Ising model on the triangular bilayer, with J₁, J₁′, J₃, W and h

The infinite triangular bilayer consists of the integer points (x, y, z) with z = 0 or 1, with metric R² = x² + xy + y² + z². Each site has a spin σ = ±1, and H = Σ J σᵢσⱼ + Σ W σᵢσⱼσₖ − Σ h σᵢ, counting each pair once, with couplings labelled by symmetry class. W acts on every image of the equilateral triangle (0,0,0), (1,0,0), (0,1,0) (2 per site).

class | R² | example | pairs per site
1 | 1 | (0,0,0) to (1,0,0), Δz = 0 | 3
1′ | 1 | (0,0,0) to (0,0,1), Δz = ±1 | 1/2
3 | 3 | (0,0,0) to (1,1,0) | 3

Bound the ground-state energy per site, E₀, for (J₁, J₁′, J₃, W, h) = (5, 1, −2, −1, 1), (3, −1, 1, −1, 17) and (−20, 6, 17, −4, 7).

With spatial averages M = ⟨σ⟩, C = ⟨σᵢσⱼ⟩ and T = ⟨σᵢσⱼσₖ⟩, the energy per site is E = 3J₁C₁ + (1/2)J₁′C₁′ + 3J₃C₃ + 2WT − hM. An inequality that holds in every state of a small cluster can be averaged over all the cluster's symmetry images. That makes it a linear constraint on these moments in any configuration, periodic or not. Below, a, b, c, … are the values on a cluster's sites, in order, and brackets give the classes of their pairs. Each step adds a constraint that the last optimum violates, and minimizes E again. The steps were picked from a wider search, with the final certificate known.

For (5, 1, −2, −1, 1), E = −M + 15C₁ + (1/2)C₁′ − 6C₃ − 2T. Term by term, E ≥ −49/2 at the moments (M, C₁, C₁′, C₃, T) = (1, −1, −1, 1, 1).
On the pair a (0,0,0), b (0,0,1) [in class 1′], L₁ = ⟨(1−a)(1−b)⟩ = 1 − 2M + C₁′ ≥ 0. It was −2 at the last optimum; now linear programming gives E ≥ −47/2 at (1, −1, 1, 1, 1).
On (0,0,0), (1,0,0) [in class 1], L₂ = ⟨(1−a)(1−b)⟩ = 1 − 2M + C₁ ≥ 0. It was −2, but (0, −1, −1, 1, 1) still reaches −47/2.
On the equilateral triangle a (0,0,0), b (1,0,0), c (0,1,0) [all pairs in class 1], ⟨(a+b+c)²⟩ = 3 + 6C₁ ≥ 1, as the sum is odd, so L₃ = 1 + 3C₁ ≥ 0. It was −2; now E ≥ −27/2 at (1/3, −1/3, −1/3, 1, 1).
On (0,0,0), (1,0,0), (0,1,0) [all pairs in class 1; abc in T], L₄ = ⟨(1−a)(1−b)(1−c)⟩ = 1 − 3M + 3C₁ − T ≥ 0. It was −2; now E ≥ −79/6 at (−1/3, −1/3, −1, 1, 1).
On the sites of L₁, L₅ = ⟨(1+a)(1+b)⟩ = 1 + 2M + C₁′ ≥ 0. It was −2/3; now E ≥ −77/6 at (−1/3, −1/3, −1/3, 1, 1).
The certificate is E + 77/6 = (13/3)L₃ + (2/3)L₄ + (1/2)L₅ + 6(1 − C₃) + (4/3)(1 − T), in which no term is negative. From above, a search of periodic cells suggests σ = +1 only where x − y + z ≡ 0 mod 3 (6-site cell). Per cell 12 of 18, 2 of 3 and 0 of 18 pairs are antiparallel, which matches the optimum, so E₀ = −77/6.
Relative to the ordering energy (a uniformly random configuration’s energy minus this one’s), 77/6, the gap went 91%, 83%, 83%, 5.2%, 2.6%, 0, and dropping one constraint reopens it to 68% (L₃), 5.2% (L₄) or 2.6% (L₅). For general couplings the multipliers are (3J₁ − J₁′ − h)/3 on L₃, (J₁′ + h)/3 on L₄, J₁′/2 on L₅, −3J₃ on (1 − C₃) and (−J₁′ − 6W − h)/3 on (1 − T). Varying h alone, the proof holds for −1 ≤ h ≤ 5.

For (3, −1, 1, −1, 17), E = −17M + 9C₁ − (1/2)C₁′ + 3C₃ − 2T. With L₁ to L₅, E ≥ −27/2 at (1, 1, 1, −1, 1).
On (2,0,0), (0,1,0), (1,2,0) [all pairs in class 3], (a+b+c)² ≥ 1 gives L₆ = 1 + 3C₃ ≥ 0. It was −2; now E ≥ −23/2 at (1, 1, 1, −1/3, 1).
On (0,0,0), (1,1,0) [in class 3], L₇ = ⟨(1−a)(1−b)⟩ = 1 − 2M + C₃ ≥ 0. It was −4/3; now E ≥ −49/6 at (1/3, −1/3, 1, −1/3, −1).
On the centred triangle a (1,−1,0), b (−1,0,0), c (0,0,0), d (0,1,0) [ac, bc, cd in class 1; ab, ad, bd in 3], ⟨(a+b+c+d−1)²⟩ = 5 − 8M + 6C₁ + 6C₃ ≥ 1, so L₈ = 2 − 4M + 3C₁ + 3C₃ ≥ 0. It was −4/3; now E ≥ −8 at (1/2, 0, 1, 0, −1/2).
The certificate is E + 8 = (21/8)L₂ + 2L₄ + (21/8)L₇ + (1/8)L₈ + (1/2)(1 − C₁′). Take σ = −1 only at (0,0,0), (0,0,1), with periods (2,0,0), (0,2,0) (8-site cell). Per cell 12 of 24, 0 of 4 and 12 of 24 pairs are antiparallel, which matches the optimum, so E₀ = −8.
Relative to the ordering energy, 8, the gap went 69%, 44%, 2.1%, 0, and dropping one constraint reopens it to 19% (L₂), 38% (L₄), 44% (L₇) or 2.1% (L₈). The simpler choice of σ = +1 everywhere has moments (1, 1, 1, 1, 1), so the certificate's nonzero term is L₈ = 4, and it lies (1/8)·4 = 1/2 above the lower bound.

For (−20, 6, 17, −4, 7), E = −7M − 60C₁ + 3C₁′ + 51C₃ − 8T. With L₁ to L₈, E ≥ −265/3 at (1/3, 1, −1/3, −1/3, 1).
On (0,0,0), (1,0,0), (1,1,0) [ab, bc in 1; ac in 3], (a−b+c)² ≥ 1 gives L₉ = 1 − 2C₁ + C₃ ≥ 0. It was −4/3; now E ≥ −145/3 at (1/3, 1/3, −1/3, −1/3, 1).
On the sites of L₈, ⟨(a+b−c+d−1)²⟩ = 5 − 4M − 6C₁ + 6C₃ ≥ 1, so L₁₀ = 2 − 2M − 3C₁ + 3C₃ ≥ 0. It was −2/3; now E ≥ −48 at (0, 1/3, −1, −1/3, 1).
On (0,0,0), (1,0,0), (0,1,0), add these lines, whose means follow the arrows:
  a + b + c → 3M
  −(ab + ac + bc) → −3C₁
  −3abc → −3T
Over 2³ states the least sum is −3, so L₁₁ = 1 + M − C₁ − T ≥ 0. It was −1/3; now E ≥ −136/3 at (0, 1/3, −1, −1/3, 2/3).
On the rhombus a (0,0,0), b (1,0,0), c (0,1,0), d (1,1,0), add:
  a + d → 2M
  −(ab + ac + bd + cd) → −4C₁
  2ad → 2C₃
  −(abc + bcd) → −2T
Over 2⁴ states the least sum is −2, so L₁₂ = 1 + M − 2C₁ + C₃ − T ≥ 0. It was −2/3; now E ≥ −40 at (0, 1/3, −1, −1/3, 0).
The certificate is E + 40 = 3L₅ + (7/4)L₆ + (25/4)L₉ + (21/2)L₁₀ + 8L₁₂. Take σ = −1 only where y + 2z ≡ 0, 1 mod 4 (8-site cell). Per cell 8 of 24, 4 of 4 and 16 of 24 pairs are antiparallel, which matches the optimum, so E₀ = −40.
Relative to the ordering energy, 40, the gap went 121%, 21%, 20%, 13%, 0, and dropping one constraint reopens it to 8.8% (L₆), 8.9% (L₉), 7.5% (L₁₀) or 13% (L₁₂). Dropping just L₅ costs nothing. As T = (1/4)L₆ + (7/4)L₉ − (1/2)L₁₀ − L₁₂, any configuration within ε of E₀ has −(1/8)ε ≤ T ≤ (7/25)ε.

The searches whose results were kept took 0.7 s.